Rotational levels of ⁸⁰Se³⁵Cl⁺ up to J = 80

For the ³Σ⁻ state of ⁸⁰Se³⁵Cl⁺, with electron spin ignored, let ρ = r/(2.046 Å) > 0 be the scaled bond length and z = 1 − 1/ρ. At rotational quantum number J, in cm⁻¹,

H_J = 0.1656(−d²/dρ² + J(J + 1)/ρ²) + V, V = 407300z² − 552000z³ − 766000z⁴ − 2007000z⁵ + 41000000z⁶.

The constant B = 0.1656 belongs to the reduced mass 24.325 u. V was fitted to CCSD(T)/def2-TZVPP energies from 1.86 to 2.32 Å (rms error 2 cm⁻¹ about its unrounded minimum) and made to keep a single well outside that range; the rounded numbers define H_J.

Bound the lowest eigenvalue E(J) for J ≤ 80, and the rotational constant B₀ = 0.1656⟨1/ρ²⟩ of the J = 0 state. All claims are about this model, not about experiment.

Bounds, including the coefficients of linear ones, the range of B₀'s percentage change and any figure marked "at least", are rounded outwards (lower ones down, upper ones up). Gaps and percentages come from the printed numbers.

By Sturm's theorem V ≥ 314280z² for all z < 1. The right side is Kratzer's potential, 314280/ρ² − 628560/ρ + 314280. Its 1/ρ² term joins the centrifugal one, leaving a Coulomb problem at any J. With g = 314280/0.1656 = 1897826.09 and n = ½ + √(g + (J + ½)²),

E(J) ≥ 314280·(1 − g/n²).

At J = 0, n = 1378.116179 and E ≥ 228.0; at J = 80, n = 1380.466064 and E ≥ 1296.3. The curve 314000z², also under V and with its own g = 1896135.27, gives a lower bound β on the next level when n is raised by 1.

Trial functions ρ^p exp(−bρ) have rational moments. For J = 0 take p = 1565 and b = 1563, so that (3130 − k)⟨zᵏ⁺¹⟩ = (4 − 2k)⟨zᵏ⟩ + k⟨zᵏ⁻¹⟩ and ⟨z⟩ = 0.00128, ⟨z²⟩ = 0.000320408, ⟨z³⟩ = 8.17×10⁻⁷, ⟨z⁴⟩ = 3.07×10⁻⁷, ⟨z⁵⟩ = 6.53×10⁻¹⁰ and ⟨z⁶⟩ = 4.90×10⁻¹⁰. The kinetic energy is 0.1656·1563²/3129 = 129.292 and ⟨V⟩ = 130.502 − 0.451 − 0.235 − 0.001 + 0.020. The sum ε, rounded up below, is an upper bound, and with the variance σ² Temple's lower bound is ε − σ²/(β − ε).

J | Kratzer's bound | p | b | ε | σ² | β | Temple's bound
0 | 228.0 | 1565 | 1563 | 259.13 | 61.0 | 683 | 258.98
20 | 297.5 | 1562.3 | 1560 | 328.51 | 61.9 | 752.3 | 328.36
40 | 499.1 | 1563.1 | 1560 | 529.92 | 61.4 | 953.4 | 529.76
60 | 832.3 | 1561.36 | 1557 | 862.95 | 61.6 | 1285.9 | 862.79
80 | 1296.3 | 1556.15 | 1550 | 1326.95 | 63.0 | 1748.9 | 1326.79

At J = 80 the gap between the bounds, relative to the rotational energy 1068, is 2.9% with Kratzer's curve (200 ms) and 0.015% with Temple's (70 ms, given β). Mixing in the powers ρ^(p−2) to ρ^(p+2) gives [1326.901035, 1326.901087], or 4.9×10⁻⁶% (4 ms, given β, p and b), and with ρ^(p−4) to ρ^(p+4) the gap is 9.4×10⁻⁸% (5 ms). Those nine functions give 259.087607 ≤ E(0) ≤ 259.087608, 328.469992 ≤ E(20) ≤ 328.469993, 529.873999 ≤ E(40) ≤ 529.874000, 862.903357 ≤ E(60) ≤ 862.903358 and 1326.901078 ≤ E(80) ≤ 1326.901079.

H_J is linear in λ = J(J + 1), so E is a minimum of linear functions and concave in λ. It lies above the chord from λ = 0 to 6480, and below the line given by the J = 0 trial function, whose ⟨1/ρ²⟩ is 3126²/(3130·3129). For all 81 values of J at once,

259.087 + 0.164786λ ≤ E(J) ≤ 259.13 + 0.16523λ.

At J = 40 (λ = 1640) this reads 529.33604 ≤ E ≤ 530.1072. The chord loses 0.54 there, against 31 for Kratzer's curve.

B₀ is the slope at λ = 0, so it lies between the slopes of the chords on either side. The operator is just as well defined for the unphysical λ = ±¼. Thirteen functions give E ≥ 259.0463010292 at λ = −¼, E ≤ 259.0876071714 at 0 and E ≥ 259.1289133049 at ¼, so 0.165224534 ≤ B₀ ≤ 0.165224569. Zero-point motion thus changes the rotational constant of ⁸⁰Se³⁵Cl⁺ by −0.2268% to −0.2267%. Dunham's first-order estimate, with ω = 2√(0.1656·407300) and a₁ = −552000/407300 − 2, is B + 3B²(1 + a₁)/ω = 0.16522695, too high by at least 2.3×10⁻⁶.

Concavity also makes the rigid rotor E(0) + B₀λ an upper bound. Its certified excess, beside the usual centrifugal estimate (0.1656²/407300)λ², is:

J | excess | estimate
20 | [0.011918, 0.011935] | 0.0118769
40 | [0.181842, 0.181903] | 0.181090
60 | [0.90604, 0.90618] | 0.90192
80 | [2.84150, 2.84174] | 2.8272

At J = 80 the estimate is too low by at least 0.014.

Gaps and ratios use the printed bounds unless stated. Intermediate decimals and uncertified values are each rounded from full precision.